Intermediate Hamiltonians for a Gaussian shell

In the continuum in three dimensions, H = −∇² + V(r) (ħ = 1, mass ½), with V(r) = −10e^(−(r − 5)²). Bound the lowest level E with ℓ = 0 and with ℓ = 1, by splitting off a solvable Coulomb Hamiltonian H₀ and projecting the rest on N functions. Errors, in brackets, are relative to the binding energy.

Bounds are rounded outwards (lower ones down, upper ones up), and the Sturmians' κ and Z in the safe direction. Errors come from the printed numbers.

Write H = H₀ + W with W > 0. By Cauchy–Schwarz, W ≥ Σ|i⟩(B⁻¹)ᵢⱼ⟨j| for any N functions, where Bᵢⱼ = ⟨i|1/W|j⟩. Bazley takes H₀'s lowest eigenstates, so the levels are bounded below by those of an N×N matrix, but capped at the first level of H₀ that is left out. Ritz's upper bound uses ⟨i|W|j⟩ in place of B⁻¹. Integrals and eigenvalues are enclosed in interval arithmetic, and errors are measured from the middle of a validated node count's interval. The tables give that matrix's lowest eigenvalue, the cap, and the resulting bounds.

For ℓ = 0, −7.216 < E < −7.215, and the next level is between −2.544 and −2.543. The base potential −54/r leaves W = 54/r − 10e^(−(r − 5)²). H₀'s levels begin −729, −729/4 and −81, and its first two reduced radial functions are r e^(−27r) and (1 − 27r/2)r e^(−27r/2). In the first, ⟨1/W⟩ ≈ 0.001028807, whose inverse 972.000 replaces ⟨W⟩ ≈ 1458.00. For N = 2, with normalized functions, B ≈ [[0.001028807, −0.0003831973], [−0.0003831973, 0.004115226]] and B⁻¹ ≈ [[1006.92, 93.7616], [93.7616, 251.731]].
N | matrix's lowest | cap | lower | Ritz | lower, next level
1 | 243.0 | −729/4 | −183 (2440%) | 730 (10200%) | −183 (7090%)
2 | 33.51 | −81 | −81.0 (1020%) | 45.7 (733%) | −81.0 (3080%)
3 | 9.15 | −729/16 | −45.6 (532%) | 11.2 (255%) | −45.6 (1690%)
4 | 3.49 | −29.16 | −29.2 (305%) | 4.1 (157%) | −29.2 (1050%)
6 | 0.832 | −729/49 | −14.88 (106%) | 0.93 (113%) | −14.9 (486%)
The cap sets the lower bound on E at N = 1, 2, 3, 4 and 6.

Bound Coulomb states are not complete, but the Sturmians Sₙ, which are r e^(−κr) times Laguerre polynomials orthonormal in the weight 1/r, are. With a base −Z/r, they make H₀ + κ² diagonal, with entries 2κ(n + 1) − Z for n = 0, 1, …. Projecting W on Sₙ/r then proves E ≥ −κ² if that diagonal plus B⁻¹ is positive, and no omitted entry is negative. Any Z ≥ 51 keeps W positive, and Z is taken about as large as the omitted entries allow. The Ritz column uses its own κ, at which −κ² is its result. For N = 1, κ = 13.5 and Z = 54 give the entries −27 and 0, and B⁻¹ ≈ 54.0000 lifts the first to 27. For N = 2, κ = 9 and Z = 54 give the entries −36, −18 and 0. Then B ≈ [[0.01851852, −1.473×10⁻¹³], [−1.473×10⁻¹³, 0.01851852]], and the sum [[18.0000, 4.30×10⁻¹⁰], [4.30×10⁻¹⁰, 36.0000]] has determinant 650.
N | κ | Z | lower | Sturmian Ritz | time
1 | 13.5 | 54 | −183 (2440%) | none found | 40 ms
2 | 9 | 54 | −81.0 (1020%) | −0.94 (87%) | 0.2 s
3 | 6.75 | 54 | −45.6 (532%) | −1.63 (77%) | 0.3 s
4 | 5.4 | 54 | −29.2 (305%) | −2.49 (65%) | 0.4 s
6 | 3.86 | 54 | −14.90 (106%) | −4.49 (38%) | 0.7 s
From below, these Sturmians don't beat the best result with six bound states.

For ℓ = 1, −7.134 < E < −7.133, and the next level is between −2.454 and −2.453. With the base −54/r, H₀'s levels begin −729/4, −81 and −729/16, and its first two reduced radial functions are r²e^(−27r/2) and (1 − 9r/2)r²e^(−9r). In the first, ⟨1/W⟩ ≈ 0.00342936, whose inverse 291.600 replaces ⟨W⟩ ≈ 364.500. For N = 2, with normalized functions, B ≈ [[0.00342936, −0.00121363], [−0.00121363, 0.00857339]] and B⁻¹ ≈ [[306.978, 43.4551], [43.4551, 122.791]].
N | matrix's lowest | cap | lower | Ritz | lower, next level
1 | 109.3 | −81 | −81.0 (1040%) | 183 (2670%) | −81.0 (3200%)
2 | 23.19 | −729/16 | −45.6 (539%) | 28.8 (504%) | −45.6 (1760%)
3 | 8.08 | −29.16 | −29.2 (309%) | 9.4 (232%) | −29.2 (1090%)
4 | 3.58 | −81/4 | −20.3 (185%) | 4.1 (157%) | −20.3 (727%)
6 | 0.352 | −729/64 | −11.40 (60%) | 0.92 (113%) | −11.40 (365%)
The cap sets the lower bound on E at N = 1, 2, 3, 4 and 6.

With Sturmians, the entries are 2κ(n + 2) − Z. For N = 1, κ = 9 and Z = 54 give the entries −18 and 0, and B⁻¹ ≈ 54.0000 lifts the first to 36. For N = 2, κ = 6.75 and Z = 54 give the entries −27, −13.5 and 0. Then B ≈ [[0.01851852, −1.19763×10⁻¹¹], [−1.19763×10⁻¹¹, 0.01851852]], and the sum [[27.0000, 3.4923×10⁻⁸], [3.4923×10⁻⁸, 40.5000]] has determinant 1100.
N | κ | Z | lower | Sturmian Ritz | time
1 | 9 | 54 | −81.0 (1040%) | −0.73 (90%) | 60 ms
2 | 6.75 | 54 | −45.6 (539%) | −1.46 (80%) | 0.2 s
3 | 5.4 | 54 | −29.2 (309%) | −2.34 (67%) | 0.3 s
4 | 4.5 | 54 | −20.3 (185%) | −3.31 (54%) | 0.4 s
6 | 3.38 | 54 | −11.43 (60%) | −5.33 (25%) | 0.8 s
From below, these Sturmians don't beat the best result with six bound states.

Where the rounded working above lands on a short decimal, the bound is taken one unit further out, to allow for the digits not shown.